Which orbitals give the best lower bound from a few operators: one C–C σ bond and one C–O σ bond of the molecule N#CC(N)=O with its C3–O bond stretched to 2.20 Å

The molecule C₂H₂N₂O (SMILES N#CC(N)=O, with its heavy atoms numbered from the left), with its C3–O bond stretched from 1.21 to 2.20 Å. Bond lengths in Å: C2–C3 1.46. We keep 4 electrons in 4 localized RHF/6-31G orbitals, and freeze the other 32. Filled in the mean field: 1 = σ(C2–C3), 2 = σ(C3–O). Empty: 3 = σ*(C3–O), 4 = σ*(C2–C3).

Let a_p and b_p remove an up and a down electron from orbital p, and E_pq = a_p†a_q + b_p†b_q. Then H = Σ h_pq E_pq + ½ Σ (pq|rs) (E_pq E_rs − δ_qr E_ps) is defined by these rounded integrals, with h_pq = h_qp and (pq|rs) = (qp|rs) = (rs|pq). Any others are set to zero. That can drop small repulsion integrals, apart from their mean field, which we add to h. With that and the rounding, this H is only a model of the active space. Energies are in millihartree.
h11 = −2410, h22 = −1920, h33 = −1015, h44 = −1417, h12 = −148, h13 = 13, h14 = 152, h23 = −239, h24 = 59, h34 = 31
(11|11) = 710, (11|22) = 404, (11|33) = 234, (11|44) = 660, (22|22) = 607, (22|33) = 390, (22|44) = 458, (33|33) = 727, (33|44) = 255, (44|44) = 671
(12|12) = 18, (13|13) = 5, (14|14) = 154, (23|23) = 84, (24|24) = 33, (34|34) = 6
(11|12) = 12, (11|13) = −19, (11|14) = 21, (11|23) = 78, (11|24) = −44, (11|34) = −12, (22|12) = 21, (22|13) = 7, (22|14) = −95, (22|23) = 90, (22|24) = 12, (22|34) = 7, (33|13) = 25, (33|14) = −37, (33|23) = −116, (33|24) = 10, (33|34) = 6, (44|12) = 12, (44|13) = −16, (44|14) = −17, (44|23) = 93, (44|24) = −29, (44|34) = −5
(12|13) = 7, (12|14) = −17, (12|23) = 8, (12|24) = −16, (12|34) = −7, (13|14) = −7, (13|23) = −7, (13|24) = −5, (13|34) = −2, (14|23) = −29, (14|24) = −9, (14|34) = −10, (24|34) = 13

E₀ is the lowest energy of this finite-basis H for 4 electrons with total spin 0. ⟨H⟩ is linear in the moments γ_pq = ⟨E_pq⟩ and Γ(pq|rs) = ⟨E_pq E_rs⟩ − δ_qr γ_ps, the spin-free one- and two-electron reduced density matrices (RDMs). As H is real, we can take the state to be real, with γ_pq = γ_qp and Γ(pq|rs) = Γ(rs|pq) = Γ(qp|sr). Minimizing ⟨H⟩ over all values of the moments that meet a chosen set of necessary conditions is a semidefinite program, and gives a lower bound (the variational 2-RDM method, or bootstrap).

Our operators are the excitations E_pq, the triplet excitations M_pq = √6 b_p†a_q, the singlet pairs S_pq = b_q a_p + b_p a_q, the triplet pairs T_pq = √6 a_q a_p, the hole pairs S† and T†, and c_p = √2 a_p and c†. The square roots only clear fractions. Averaging a state over all directions of its spin leaves γ and Γ unchanged, so we always do so, for trial states too. Then γ and Γ determine the averages of our operators' products. Normal ordering gives
⟨E_pq†E_rs⟩ = δ_pr γ_qs + Γ(qp|rs)
⟨M_pq†M_rs⟩ = 3δ_pr γ_qs − Γ(qp|rs) − 2Γ(qs|rp)
⟨S_pq†S_rs⟩ = Γ(pr|qs) + Γ(ps|qr)
For holes, add 2δ_pq w_rs + 2δ_rs w_pq − δ_ps w_rq − δ_rq w_ps to each Γ(pq|rs), where w = δ − γ.

The N-representability conditions that we impose are:
- Sum rules, two for the number of electrons and one for the total spin: Σ γ_pp = 4, Σ_r Γ(pq|rr) = 3γ_pq and Σ_r Γ(pr|rq) = 0.
- Box bounds: 0 ≤ γ_pp ≤ 2, 0 ≤ Γ(pp|qq) ≤ 4, and any other γ is within ±1 and Γ within ±2.
- ⟨A†A⟩ ≥ 0 for each single operator A above.
- The square O†O has ⟨O†O⟩ ≥ 0 for every real combination O of the operators in a chosen basis, so that their moment matrix ⟨A†B⟩ is positive semidefinite. It has a block for each type of operator, and the constant 1 counts as type E. Complete blocks give the P (S, T), Q (S†, T†) and G (E, M) conditions.

This H is small enough to diagonalize, so we do that first. To make a trial state, we take the main kets of the exact lowest state, and optimize and round their amplitudes. This trial state, which we don't normalize, gives an upper bound. In its kets, pq creates the singlet pair a_p†b_q† + a_q†b_p†, and pp creates a_p†b_p†.
ψ = 500|11 22⟩ − 40|11 33⟩ − 36|22 44⟩ − 20|11 23⟩ − 9|11 44⟩ + 9|14 23⟩ − 5|12 33⟩ − 5|12 44⟩ + 3|13 22⟩ + 3|33 44⟩ + 2|13 24⟩ + 2|14 33⟩ + 2|22 34⟩ + 2|23 44⟩
Its energy is U ≈ −5783.465, and its correlation energy, counted from its first ket, is 20. The orbitals hold 1.99, 1.98, 0.02 and 0.01 electrons. By the gap we mean U minus the lower bound, and by a gain or loss a rise or fall of the lower bound. We also solve with complete blocks beforehand, and use that bound and E₀ to judge our progress and decide when to stop.

We start with these operators in the basis:
Complete blocks: S, T
The bound is then −5898.4.

A complete block is the same condition in any orbitals, but a few operators are not, and nor are the box bounds. We add up to 15 operators in these orbitals, and then start again in atom-centred orbitals that span the same space. To set that budget, we made a first run in each set of orbitals, not shown here. Each could go past 15 operators while its gap was still large, but had to stop once it had 27 or more. They added 17 and 15 respectively. We took the smallest number, but at least 15. At each step we look for single operators or small groups that would rule out the current minimizer, and shortlist them, mainly by cheap estimates that use ψ. We try each candidate by solving again, and keep the one that raises the bound most per operator. Those that we show or work through are picked afterwards: the winner, and a sample that favours large gains and violations. Choices are made before rounding, and ties or very near ties are broken arbitrarily. Gains, losses and computed bounds follow from the rounded gaps, so a very small gain or loss shows as zero. Moments, matrix entries, weights and other diagnostics are each rounded from unrounded values, so they can disagree in the last digits, or show as zero when small. Numbers are computed in floating point unless they are called proved. Proved bounds are rounded outwards, and the windows between them come from the printed numbers, as do percentages. By the minimizer we mean the optimal moments, taken near their analytic centre if they aren't unique.

The dual solution is a certificate: it writes ⟨H⟩ as the bound plus nonnegative terms, such as weighted squares. A term's slack is its value in ψ, so the slacks add up to the gap and show where the bound, or ψ, falls short. In a tight certificate, an operator's square can therefore have a large weight only if the operator nearly annihilates ψ. A certificate's split into squares isn't unique, so squares that we quote in different places can come from different splits. In tables, O combines the new operators, and perhaps some already in the basis, so that its square has a negative average at the minimizer.

Step 1. The gap is 114.9. We try 22 candidates, and show 8.
Slack in each block or other part of the certificate, leaving out any that rounds to zero: single operators 3, S 93, T 19.
Terms with most slack, taking at most one from each block: the square of S14 + 0.81 S44 + 0.51 S11 + 0.5 S24 + … with weight 38 has 45; the square of T34 + 0.69 T23 − 0.61 T13 + 0.3 T14 + … with weight 51 has 16.
The off-diagonal moments that lower the minimizer's energy most, relative to ψ, are γ23 = 0.11 (−0.07 in ψ; coefficient −478 in ⟨H⟩, counting every term with this moment), Γ(14|22) = 0.36 (0.00 in ψ; coefficient −190 in ⟨H⟩), Γ(12|22) = −1.22 (0.00 in ψ; coefficient 42 in ⟨H⟩) and Γ(12|12) = −1.90 (0.00 in ψ; coefficient 18 in ⟨H⟩).
add | O | ⟨O†O⟩ | in ψ | gain
E12, E21 | E12 + E21 | −3.7 | 0.04 | 31.4
M11, M12 | M11 + M12 | −7.4 | 0.04 | 19.9
M12, M21 | M12 − M21 | −11 | 0.1 | 32.0
M21, M24 | M24 + 0.9 M21 | −0.92 | 0.035 | 30.4
S11†, S14† | S11† + S14† | −0.86 | 0.022 | 34.5
S11†, S22† | S11† + S22† | −7.6 | 0.06 | 32.1
S11†, S24† | S11† − 0.9 S24† | −1.1 | 0.03 | 25.4
S12†, S24† | S12† − 0.9 S24† | −0.55 | 0.011 | 31.0
We keep S11† and S14†. Since S11† puts an electron into the nearly full σ(C2–C3), it nearly annihilates ψ, and its square averages to only 0.021 there. The new certificate has S11† in the square of S14† + 0.68 S11†, with weight 122.

Step 2. The gap is 80.4. We try 22 candidates, and show 8.
Slack by part: single operators 2, S 66, S† 1, T 11.
(a) The minimizer has Γ(12|12) = −1.96 (0.00 in ψ; coefficient 18 in ⟨H⟩), γ11 = 1.97, γ22 = 1.98, Γ(11|11) = 1.96 and Γ(22|22) = 1.96. For O = S11† + S22†,
⟨O†O⟩ = [4 − 4γ11 + 2Γ(11|11)] + [4 − 4γ22 + 2Γ(22|22)] + 4Γ(12|12) = 0.04 + 0.00 − 7.84 = −7.80, against 0.06 in ψ.
Adding S22† gains 27.7.
(b) The minimizer has Γ(12|12) = −1.96 (0.00 in ψ; coefficient 18 in ⟨H⟩). For A = M12 and B = M21,
⟨A†A⟩ = 3γ22 − 2Γ(11|22) − Γ(12|21) = 0.01
⟨A†B⟩ = −3Γ(12|12) = 5.88, ⟨B†B⟩ = 3γ11 − 2Γ(11|22) − Γ(12|21) = 0
So O = A − B has ⟨O†O⟩ = −12, against 0.1 in ψ.
Adding M12 and M21 gains 27.7.
Gains from other candidates: E11 and E12 → 8.7; E11, E12 and E21 → 34.7; E12 and E21 → 27.3; E12 and E22 → 8.7; S12† → 23.8; S24† → 8.4.
We keep S22†, which puts a singlet pair into σ(C3–O). Since S22† puts an electron into the nearly full σ(C3–O), it nearly annihilates ψ, and its square averages to only 0.027 there. The new certificate has S22† in the square of S11† + 0.79 S14† + 0.75 S22†, with weight 5.3, and its cross terms with S22† supply 16 of the coefficient 18 of Γ(12|12) in ⟨H⟩.

Step 3. The gap is 52.7. We try 22 candidates, and show 7.
Slack by part: single operators 2, S 38, S† 1, T 12.
Terms with most slack: the square of S14 − 0.88 S24 − 0.47 S23 + 0.34 S34 + … with weight 60 has 22; the square of T34 + 0.43 T24 − 0.21 T14 − 0.19 T13 + … with weight 79 has 9.
add | O | ⟨O†O⟩ | in ψ | gain
E11, E12 | E12 − 0.2 E11 | −0.22 | 0.17 | 6.6
E11, E12, E22 | E12 − 0.7 E11 + 0.7 E22 | −2.7 | 0.03 | 11.8
M11, M12, M21 | M11 + 0.7 M12 + 0.7 M21 | −8.1 | 0.03 | 11.2
M11, M21 | M11 + M21 | −5.8 | 0.04 | 10.7
M21, M22 | M21 − M22 | −5.8 | 0.05 | 10.8
S12† | S12† + S22† | −3.9 | 0.02 | 19.9
S23† | S11† + S23† | −0.57 | 0.029 | 5.0
We keep S12†, which puts a singlet pair into σ(C2–C3) and σ(C3–O). The new certificate has S12† in the square of S14† − 0.41 S12† − 0.14 S22† − 0.04 S11†, with weight 90, and its cross terms with S12† supply 20 of the coefficient 42 of Γ(12|22) in ⟨H⟩.

Steps 4 to 12, showing only what we keep:
step | gap | add | O | ⟨O†O⟩ | in ψ | gain
4 | 32.8 | S13† | S11† − 0.9 S13† | −0.40 | 0.029 | 6.8
5 | 26.03 | E14, E32, E41 | E14 − 0.2 E32 + 0.1 E41 | −0.10 | 0.059 | 10.16
6 | 15.87 | S44† | S11† + 0.1 S44† | −0.033 | 0.0032 | 3.53
7 | 12.34 | E23 | E14 − E23 − 0.2 E32 + 0.2 E41 | −0.10 | 0.042 | 3.85
8 | 8.49 | S24† | S11† − S24† | −0.41 | 0.036 | 2.56
9 | 5.93 | S33† | S22† + 0.1 S33† | −0.018 | 0.0030 | 1.31
10 | 4.62 | E33 | E14 + 0.4 E33 + 0.1 E41 | −0.0041 | 0.0058 | 0.77
11 | 3.85 | S23† | S23† + 0.9 S11† | −0.15 | 0.026 | 0.51
12 | 3.34 | 1 | E23 + 0.1 E32 − 0.04 E41 + 0.1 | −0.0039 | 0.0018 | 0.31

With 15 operators added, the bound is −5786.50 and the gap is 3.03.

The sum-of-squares certificate for the conditions that we chose, rounded to rational numbers and verified in exact arithmetic, proves E₀ ≥ −5786.50. These are some of its main squares:
weight | operator | slack
388 | E14 − 0.1 E23 + 0.1 E33 + 0.08 E41 + … | 0.22
207 | S44 + 0.13 S14 + 0.08 S11 − 0.07 S34 + … | 0.18
175 | S33 − 0.48 S23 + 0.06 S22 + 0.06 S13 + … | 0.05
To see why E14 and E41 go together, note that E14|22 44⟩ = E41|11 22⟩. These kets have amplitudes −36 and 500 in ψ, so they cancel in E14 + 0.072 E41. Its square averages to 0.0023 in ψ, against 0.013 for E14 alone.
Note that S44|22 44⟩ = S11|11 22⟩. These kets have amplitudes −36 and 500 in ψ, so they cancel in S44 + 0.072 S11. Its square averages to 0.0021 in ψ, against 0.023 for S44 alone.
Note that S33|11 33⟩ = S22|11 22⟩. These kets have amplitudes −40 and 500 in ψ, so they cancel in S33 + 0.08 S22. Its square averages to 0.00092 in ψ, against 0.026 for S33 alone.

With the trial state, we have proved −5786.50 ≤ E₀ ≤ −5783.46, a window of 3.04, or 15% of ψ's correlation energy. Our earlier diagonalization gave E₀ ≈ −5783.55, so the lower bound is off by 2.95 and the upper by 0.09.

Now take atom-centred orbitals. In terms of the first set of orbitals χ, they are:
1 = sp(C2→C3) ≈ 0.74χ1 + 0.67χ4
2 = sp(C3→C2) ≈ 0.67χ1 − 0.74χ4
3 = sp(C3→O) ≈ 0.94χ2 + 0.35χ3
4 = p(O→C3) ≈ 0.35χ2 − 0.93χ3
The integrals are rounded afresh, so E₀ may change a little:
h11 = −1812, h22 = −2017, h33 = −1966, h44 = −968, h12 = −510, h13 = −61, h14 = −17, h23 = −140, h24 = 3, h34 = −114
(11|11) = 837, (11|22) = 519, (11|33) = 356, (11|44) = 185, (22|22) = 826, (22|33) = 574, (22|44) = 236, (33|33) = 682, (33|44) = 311, (44|44) = 811
(12|12) = 13, (13|13) = 11, (23|23) = 49, (34|34) = 6
(11|12) = 16, (11|13) = −45, (11|14) = −3, (11|23) = 29, (11|24) = 5, (22|12) = 5, (22|23) = 34, (22|24) = 7, (22|34) = −6, (33|12) = −19, (33|13) = 28, (33|23) = 6, (33|34) = 3, (44|12) = −6, (44|13) = 14, (44|14) = −3, (44|23) = −4, (44|24) = −2, (44|34) = −25
(12|13) = −4, (12|23) = 7, (13|23) = −7, (23|24) = −2

As before, we first diagonalize H, solve with complete blocks, and make a trial state:
ψ = 200|12 33⟩ + 197|11 33⟩ + 152|22 33⟩ + 95|12 34⟩ + 83|11 34⟩ + 78|22 34⟩ + 20|12 44⟩ + 18|22 44⟩ + 16|11 44⟩ − 15|14 33⟩ − 11|24 33⟩ − 8|11 22⟩ − 6|11 23⟩ − 3|11 24⟩ + 2|13 44⟩ + 2|14 23⟩
Its energy is U ≈ −5781.096, and its correlation energy, counted from the determinant of its most occupied natural orbitals, is 22. The orbitals hold 1.08, 0.91, 1.69 and 0.32 electrons.

With the same starting basis, the bound is −6099.

Step 1. The gap is 318. We try 22 candidates, and show 11.
(a) The minimizer has Γ(11|12) = −0.01 (0.54 in ψ; coefficient 32 in ⟨H⟩), Γ(11|11) = 0.02 (0.52 in ψ), γ11 = 1.01, γ12 = 0.99, γ22 = 1.00, Γ(11|22) = 0.03 and Γ(12|21) = −0.02. For O = S11† + S12†,
⟨O†O⟩ = [4 − 4γ11 + 2Γ(11|11)] + [2 − γ11 − γ22 + Γ(11|22) + Γ(12|21)] + 2[2Γ(11|12) − 2γ12] = 0.00 + 0.00 − 4.00 = −4.00, against 0.06 in ψ.
Adding S11† and S12† gains 228.
(b) The minimizer has γ33 = 1.01 (1.69 in ψ), Γ(13|32) = −0.01 (−0.83 in ψ; coefficient −14 in ⟨H⟩), Γ(11|33) = 1.54, Γ(12|33) = 1.50, Γ(13|31) = −0.05, Γ(22|33) = 1.46 and Γ(23|32) = 0.03. For O = M13 + M23,
⟨O†O⟩ = [3γ33 − 2Γ(11|33) − Γ(13|31)] + [3γ33 − 2Γ(22|33) − Γ(23|32)] − 2[2Γ(12|33) + Γ(13|32)] = 0.00 + 0.08 − 5.98 = −5.90, against 0.10 in ψ.
Adding M13 and M23 gains 203.
(c) The minimizer has Γ(12|44) = 1.46 (0.31 in ψ; coefficient −12 in ⟨H⟩), Γ(22|44) = 1.49 (0.31 in ψ), Γ(11|44) = 1.44 (0.32 in ψ), γ44 = 0.98, Γ(14|41) = 0.05, Γ(14|42) = 0.00 and Γ(24|42) = −0.04. For O = M14 + M24,
⟨O†O⟩ = [3γ44 − 2Γ(11|44) − Γ(14|41)] + [3γ44 − 2Γ(22|44) − Γ(24|42)] − 2[2Γ(12|44) + Γ(14|42)] = 0.01 + 0.00 − 5.84 = −5.83, against 0.01 in ψ.
Adding M14 and M24 gains 198.
Gains from other candidates: E11, E21 and E33 → 200; M13 and M24 → 180; M14 and M23 → 159; M31 and M41 → 189; M31 and M42 → 195; M32 and M42 → 149; S11†, S12† and S22† → 230; S12† and S22† → 158.
We keep S11† and S12†. The operator S12† + 1.1 S11† puts an electron into the bonding combination of sp(C3→C2) and sp(C2→C3), φ2 + 1.1φ1 (where φ_p is orbital p), which already holds 1.98 electrons. So its square averages to only 0.026 in ψ, against 1.1 for S12† alone. The new certificate has S12† in the square of S11† + 0.76 S12†, with weight 101, and its cross terms with S12† supply −308 of the coefficient −1020 of γ12 in ⟨H⟩.

Step 2. The gap is 89.9. We try 22 candidates, and show 8.
Slack by part: single operators 1, S 77, T 12.
Off the diagonal, the energy is lowered most by Γ(13|33) = −0.75 (0.03 in ψ; coefficient 56 in ⟨H⟩), Γ(11|13) = 0.51 (0.03 in ψ; coefficient −90 in ⟨H⟩), Γ(23|23) = −0.54 (−0.02 in ψ; coefficient 49 in ⟨H⟩) and Γ(13|13) = −0.87 (−0.01 in ψ; coefficient 11 in ⟨H⟩).
add | O | ⟨O†O⟩ | in ψ | gain
E13, E23, E31 | E31 + 0.8 E13 + 0.7 E23 | −2.4 | 0.19 | 25.3
E13, E31 | E31 + 0.7 E13 | −0.79 | 0.53 | 18.4
M24, M31 | M24 − 0.9 M31 | −1.6 | 0.91 | 19.5
M31, M33 | M31 − 0.9 M33 | −3.2 | 1.2 | 12.0
S13† | S13† − 0.8 S11† − 0.7 S12† | −2.6 | 0.19 | 19.0
S22† | S12† + S22† | −0.47 | 0.011 | 1.7
S33† | S33† + 0.8 S11† | −2.4 | 0.44 | 29.2
S34† | S11† + S34† + 0.8 S12† | −2.2 | 0.60 | 25.2
We keep S33†, which puts a singlet pair into sp(C3→O).

Step 3. The gap is 60.7. We try 22 candidates, and show 8.
Slack by part: S 46, S† 2, T 13.
Terms with most slack: the square of S13 − 0.72 S24 − 0.52 S11 + 0.3 S14 + … with weight 64 has 31; the square of T14 + 0.91 T23 − 0.88 T24 − 0.58 T13 + … with weight 30 has 10.
Off the diagonal, the energy is lowered most by Γ(11|13) = 0.34 (0.03 in ψ; coefficient −90 in ⟨H⟩), Γ(13|33) = −0.40 (0.03 in ψ; coefficient 56 in ⟨H⟩), γ34 = 0.75 (0.70 in ψ; coefficient −228 in ⟨H⟩) and γ13 = 0.08 (0.04 in ψ; coefficient −122 in ⟨H⟩).
add | O | ⟨O†O⟩ | in ψ | gain
E22, E34 | E34 − 0.8 E22 | −0.22 | 0.36 | 2.6
M11, M13, M23 | M13 + 0.9 M23 + 0.6 M11 | −2.2 | 0.67 | 19.4
M13, M24 | M24 + 0.4 M13 | −0.50 | 0.056 | 8.7
M14, M24 | M24 + 0.6 M14 | −0.61 | 0.087 | 9.4
M32, M41 | M32 + 0.5 M41 | −0.62 | 0.057 | 8.5
S13† | S33† + 0.8 S13† | −1.3 | 0.12 | 8.8
S22† | S22† + 0.8 S12† | −0.93 | 0.035 | 10.5
S23† | S33† + 0.7 S23† | −0.68 | 0.11 | 7.2
We keep S22†, which puts a singlet pair into sp(C3→C2). The operator S22† + 1.1 S12† puts an electron into the bonding combination of sp(C3→C2) and sp(C2→C3), φ2 + 1.1φ1, which already holds 1.98 electrons. So its square averages to only 0.033 in ψ, against 1.0 for S22† alone. The new certificate has S22† in the square of S11† + 0.84 S12† + 0.18 S22† + 0.03 S33†, with weight 88.

Step 4. The gap is 50.2. We try 23 candidates, and show 8.
(a) The minimizer has Γ(12|31) = 0.39 (0.03 in ψ; coefficient −8 in ⟨H⟩) and Γ(12|32) = 0.28 (0.01 in ψ; coefficient 14 in ⟨H⟩). For A = M32, B = M11 and C = M21,
⟨A†A⟩ = 3γ22 − 2Γ(22|33) − Γ(23|32) = 0.62
⟨A†B⟩ = −Γ(11|23) − 2Γ(12|31) = −1.16, ⟨B†B⟩ = 3γ11 − 3Γ(11|11) = 1.78
⟨A†C⟩ = −3Γ(12|32) = −0.83, ⟨B†C⟩ = −3Γ(11|12) = −1.72, ⟨C†C⟩ = 3γ11 − 2Γ(11|22) − Γ(12|21) = 1.67
So O = A + 0.9B + 0.8C has ⟨O†O⟩ = −2.8, against 0.38 in ψ.
Adding M11, M21 and M32 gains 13.0.
(b) The minimizer has Γ(13|33) = −0.57 (0.03 in ψ; coefficient 56 in ⟨H⟩), Γ(11|13) = 0.40 (0.03 in ψ; coefficient −90 in ⟨H⟩), γ11 = 1.15, γ13 = 0.01, γ33 = 1.68, Γ(11|11) = 0.56, Γ(11|33) = 2.08, Γ(13|31) = −1.05 and Γ(33|33) = 1.36. For O = E31 − 0.7 E11 + 0.6 E33,
⟨O†O⟩ = [γ11 + Γ(13|31)] + 0.49[γ11 + Γ(11|11)] + 0.36[γ33 + Γ(33|33)] − 1.4Γ(11|13) + 1.2[γ13 + Γ(13|33)] − 0.84Γ(11|33) = 0.10 + 0.84 + 1.09 − 0.56 − 0.67 − 1.75 = −0.95, against 0.55 in ψ.
Adding E11, E31 and E33 gains 15.0.
(c) The minimizer has Γ(23|33) = −0.44 (0.01 in ψ; coefficient 12 in ⟨H⟩), γ22 = 0.85, γ23 = 0.02, Γ(22|33) = 1.28 and Γ(23|32) = −0.63. For O = S33† + 0.9 S23†,
⟨O†O⟩ = [4 − 4γ33 + 2Γ(33|33)] + 0.81[2 − γ22 − γ33 + Γ(22|33) + Γ(23|32)] + 1.8[2Γ(23|33) − 2γ23] = 0.00 + 0.10 − 1.66 = −1.56, against 0.16 in ψ.
Adding S23† gains 25.6.
Gains from other candidates: E21, E31 and E33 → 8.5; M12, M13 and M23 → 11.9; M13, M31 and M33 → 10.9; M31 and M33 → 10.4; S13† → 20.0.
We keep S23†, which puts a singlet pair into sp(C3→C2) and sp(C3→O).

Step 5. The gap is 24.57. We try 22 candidates, and show 8.
Terms with most slack: the square of T14 − 0.88 T24 + 0.75 T23 − 0.51 T13 + … with weight 43 has 7; the square of S12 − 0.9 S11 − 0.78 S23 + 0.61 S13 + … with weight 79 has 4.2; the square of S22† + 0.77 S23† − 0.74 S11† + 0.66 S33† + … with weight 35 has 2.1.
(a) The minimizer has γ33 = 1.61 (1.69 in ψ) and Γ(33|34) = 0.68 (0.64 in ψ; coefficient 6 in ⟨H⟩). For A = M33, B = M43 and C = M23,
⟨A†A⟩ = 3γ33 − 3Γ(33|33) = 1.098
⟨A†B⟩ = −3Γ(33|34) = −2.045, ⟨B†B⟩ = 3γ33 − 2Γ(33|44) − Γ(34|43) = 3.71
⟨A†C⟩ = −3Γ(23|33) = 0.11, ⟨B†C⟩ = −Γ(23|34) − 2Γ(24|33) = 0.17, ⟨C†C⟩ = 3γ33 − 2Γ(22|33) − Γ(23|32) = 2.87
So O = A + 0.55B − 0.1C has ⟨O†O⟩ = −0.041, against 0.056 in ψ.
Adding M23, M33 and M43 gains 0.32.
(b) The minimizer has Γ(22|34) = 0.83 (0.66 in ψ; coefficient −12 in ⟨H⟩) and Γ(22|44) = 0.53 (0.31 in ψ). For A = E34, B = E44, C = E22 and D = E33,
⟨A†A⟩ = γ44 + Γ(34|43) = 0.76
⟨A†B⟩ = Γ(34|44) = 0.07, ⟨B†B⟩ = γ44 + Γ(44|44) = 0.40
⟨A†C⟩ = Γ(22|34) = 0.83, ⟨B†C⟩ = Γ(22|44) = 0.53, ⟨C†C⟩ = γ22 + Γ(22|22) = 1.23
⟨A†D⟩ = γ34 + Γ(33|34) = 1.44, ⟨B†D⟩ = Γ(33|44) = 0.38, ⟨C†D⟩ = Γ(22|33) = 1.30, ⟨D†D⟩ = γ33 + Γ(33|33) = 2.86
So O = A + 0.7B − 0.6C − 0.3D has ⟨O†O⟩ = −0.24, against 0.15 in ψ.
Adding E22, E33, E34 and E44 gains 9.66.
Gains from other candidates: E11, E33 and E34 → 5.65; E13 and E23 → 0.21; E22, E34 and E44 → 1.67; M13, M23, M33 and M43 → 1.55; S13† → 2.06; S24† → 1.83.
We keep E22, E33, E34 and E44. The operator E33 − 2.4 E34 takes an electron from the antibonding combination of sp(C3→O) and p(O→C3), φ3 − 2.4φ4, which holds only 0.018 electrons. So its square averages to only 0.13 in ψ, against 3.1 for E33 alone. The new certificate has E33 in the square of E34 + 0.52 E44 − 0.38 E22 − 0.34 E33, with weight 81, and its cross terms with E33 supply −56 of the coefficient −228 of γ34 in ⟨H⟩.

Step 6. The gap is 14.91. We try 23 candidates, and show 8.
Slack by part: E 4.2, S 5.4, S† 2.7, T 2.6.
Off the diagonal, the energy is lowered most by γ34 = 0.722 (0.704 in ψ; coefficient −228 in ⟨H⟩), Γ(11|13) = 0.07 (0.03 in ψ; coefficient −90 in ⟨H⟩), Γ(13|33) = −0.01 (0.03 in ψ; coefficient 56 in ⟨H⟩) and Γ(34|44) = 0.084 (0.063 in ψ; coefficient −50 in ⟨H⟩).
add | O | ⟨O†O⟩ | in ψ | gain
E21 | E22 − 0.6 E21 − 0.5 E44 − 0.2 E34 | −0.028 | 0.055 | 2.39
E24, E31, E41 | E31 − 0.7 E24 + 0.3 E41 | −0.18 | 0.095 | 0.80
M33, M34 | M34 − 0.2 M33 | −0.037 | 0.0006 | 0.89
S14† | S33† + 0.9 S23† − 0.4 S14† | −0.074 | 0.030 | 0.49
S24† | S33† + 0.9 S23† + 0.4 S24† | −0.083 | 0.042 | 0.58
S34† | S11† + 0.8 S12† − 0.6 S34† | −0.34 | 0.22 | 1.67
S34†, S44† | S34† − 0.9 S11† − 0.7 S12† + 0.5 S44† | −0.92 | 0.013 | 2.06
S44† | S33† − 0.1 S44† | −0.026 | 0.0020 | 1.66
We keep E21, which moves an electron from sp(C2→C3) to sp(C3→C2). The operator E21 − 1.1 E22 takes an electron from the antibonding combination of sp(C2→C3) and sp(C3→C2), φ1 − 1.1φ2, which holds only 0.013 electrons. So its square averages to only 0.040 in ψ, against 1.6 for E21 alone. The new certificate has E21 in the square of E34 − 0.82 E22 + 0.59 E44 + 0.45 E21 − 0.38 E33, with weight 66, and its cross terms with E21 supply −22 of the coefficient −38 of Γ(12|33) in ⟨H⟩.

Steps 7 to 10, showing only what we keep:
step | gap | add | O | ⟨O†O⟩ | in ψ | gain
7 | 12.52 | E43 | E44 − 0.8 E22 + 0.8 E34 + 0.4 E21 − 0.3 E33 − 0.2 E43 | −0.018 | 0.051 | 1.46
8 | 11.06 | S13† | S33† + 0.8 S13† + 0.6 S23† | −0.20 | 0.031 | 1.29
9 | 9.77 | S34† | S11† + 0.8 S12† − 0.4 S34† | −0.16 | 0.10 | 1.40
10 | 8.37 | E11, E12 | E22 − 0.9 E11 + 0.9 E12 − 0.7 E21 − 0.4 E44 | −0.059 | 0.017 | 5.19

With 15 operators added, the bound is −5784.28 and the gap is 3.18.

The sum-of-squares certificate for the conditions that we chose, rounded to rational numbers and verified in exact arithmetic, proves E₀ ≥ −5784.28. These are some of its main squares:
weight | operator | slack
173 | E11 − 0.82 E22 − 0.8 E12 + 0.74 E21 + … | 0.29
97 | S12† + 0.66 S11† + 0.52 S22† + 0.09 S23† + … | 0.12
86 | S12 − 0.6 S22 − 0.58 S11 + 0.18 S13 + … | 0.42

With the trial state, we have proved −5784.28 ≤ E₀ ≤ −5781.09, a window of 3.19, or 15% of ψ's correlation energy. Our earlier diagonalization gave E₀ ≈ −5781.19, so the lower bound is off by 3.09 and the upper by 0.10.

Each set of orbitals has its own trial state, and complete blocks would leave them gaps of 0.752 and 0.749. So to compare them, we give how far each gap is above that:
operators added, at most | localized orbitals | atom-centred orbitals
0 | 114.1 | 317
3 | 51.9 | 60.0
6 | 25.28 | 23.82
9 | 11.59 | 14.16
12 | 3.87 | 9.02
15 | 2.28 | 2.43